Free energy of the spin-½ Heisenberg antiferromagnet on the triangular lattice with two types of bond at T = 5

The infinite triangular lattice has sites A and B in each cell (x,y). With a bare letter meaning cell 0, the bonds of type 1 are the translates of A–A(0,1), A–B, A–B(−1,0), A–B(0,−1) and A–B(−1,−1); those of type 2 are the translates of B–B(0,1). Each site has Pauli matrices σ = (X, Y, Z), and H is the sum of σᵢ·σⱼ over bonds of type 1 and (1/2) σᵢ·σⱼ over bonds of type 2. Bound f = −T ln tr e^(−H/T) per site.

Bounds are rounded outwards (lower ones down, upper ones up). Gaps and their scale Δ come from the printed numbers, and Δ is rounded up.

Cover the lattice with copies of a tile of N sites. The product of their Gibbs states gives Nf ≤ −T ln tr e^(−H_tile/T) + ⟨cut bonds⟩ (Gibbs–Bogoliubov). For a lower bound, put bonds related by H's symmetries in one class, and divide each coupling in the tile by the share of its class that the tiles keep. H is then the mean of that tiling's symmetric images, and as f is concave in H, Nf is at least the scaled tile's free energy.

The tile 1 = A, 2 = B has these levels.
total spin 0: −3
total spin 1: 1
The trace is e^(3/5) + 3e^(−1/5) ≈ 4.2783, and the cut bonds average zero, so f ≤ −3.6338. It lacks a class of bond, and so gives no lower bound.

The tile 1 = B(−1,0), 2 = A, 3 = B, 4 = A(0,1), repeated by (2,0) and (1,1), has these levels.
total spin 0: −7, −3
total spin 1: −3 (×2), 1
total spin 2: 5
The trace is e^(7/5) + 7e^(3/5) + 3e^(−1/5) + 5e^(−1) ≈ 21.106, so f ≤ −3.8119.

These are the bounds from the tiles found to keep the most squared coupling, with times that leave out that search.
N | bonds kept | f ≥ | f ≤ | time
2 | 1 of 6 | – | −3.6338 | <0.01 s
4 | 5 of 12 | – | −3.8119 | <0.01 s
6 | 9 of 18 | −4.7131 | −3.8383 | 0.01 s
8 | 14 of 24 | −4.5566 | −3.8963 | 0.04 s
10 | 19 of 30 | −4.4681 | −3.9159 | 0.2 s
12 | 24 of 36 | −4.4212 | −3.9289 | 2 s

Now order the sites by y, then x, then letter. Give each a shield, a few earlier sites, and let h be its bonds to earlier sites. By strong subadditivity, f is at least the mean over sites of ⟨h⟩ − T[S(site and shield) − S(shield)]. Each term alone is at least −T ln λmax(R), where R is e^(−h/T) traced over the site.
A has the earlier neighbours B(−1,0), B(0,−1), A(0,−1), B(−1,−1), and R has eigenvalues 2.000 (×2), 2.377 (×9), 3.195 (×5). Its shield then grows by B(1,−1), A(1,−1).
B has the earlier neighbours A, B(0,−1), and R has eigenvalues 2.037, 2.218 (×3). Its shield then grows by B(1,−1), B(−1,0), A(1,−1), B(2,−1).
So −(5/2) ln(3.195 × 2.218) gives f ≥ −4.90. The Markov entropy decomposition instead minimizes that mean over density matrices that agree wherever their images under H's symmetries overlap, with shields grown to k sites. Its gap to the best tiling's f ≤ −3.9289 is given relative to Δ = 0.682, the most that the best lower bound lets f lie below −T ln 2.
k | unknown averages | f ≥ | gap/Δ | time
2 | 25 | −4.2929 | 53% | 0.2 s
3 | 30 | −4.2856 | 52% | 0.2 s
4 | 43 | −4.2092 | 41% | 0.2 s
5 | 174 | −4.1561 | 33% | 0.9 s
6 | 665 | −4.1475 | 32% | 7 s

These are some uncertified averages in the density matrices that attain those bounds, with a dash where none of them holds the sites.
average | k = 2 | k = 3 | k = 6
⟨XX⟩ on A, A(0,1) | −0.143 | −0.148 | −0.140
⟨XX⟩ on A, B | −0.207 | −0.206 | −0.167
⟨XX⟩ on B, B(0,1) | −0.022 | −0.011 | −0.044
⟨ZZ⟩ on B(−1,0), B(0,−1) | 0.058 | 0.004 | 0.020
⟨ZZ⟩ on B(−1,0), A(0,−1) | 0.287 | 0.305 | 0.036
⟨ZZ⟩ on B(0,−1), B(−1,−1) | 0.323 | 0.330 | 0.055
⟨ZZ⟩ on A, B(1,−1) | – | −0.165 | −0.014

For comparison, the high-temperature series −T ln 2 − (63/16)T⁻¹ + (31/16)T⁻² + (1333/128)T⁻³ is no bound. It is set beside the bounds on f here.
T | k = 5 ≥ | tiles ≤ | series
20 | −14.055 | −13.991 | −14.054
10 | −7.303 | −7.181 | −7.295
5 | −4.157 | −3.928 | −4.092
5/2 | −2.900 | −2.510 | −2.331
5/4 | −2.575 | −2.000 | 2.556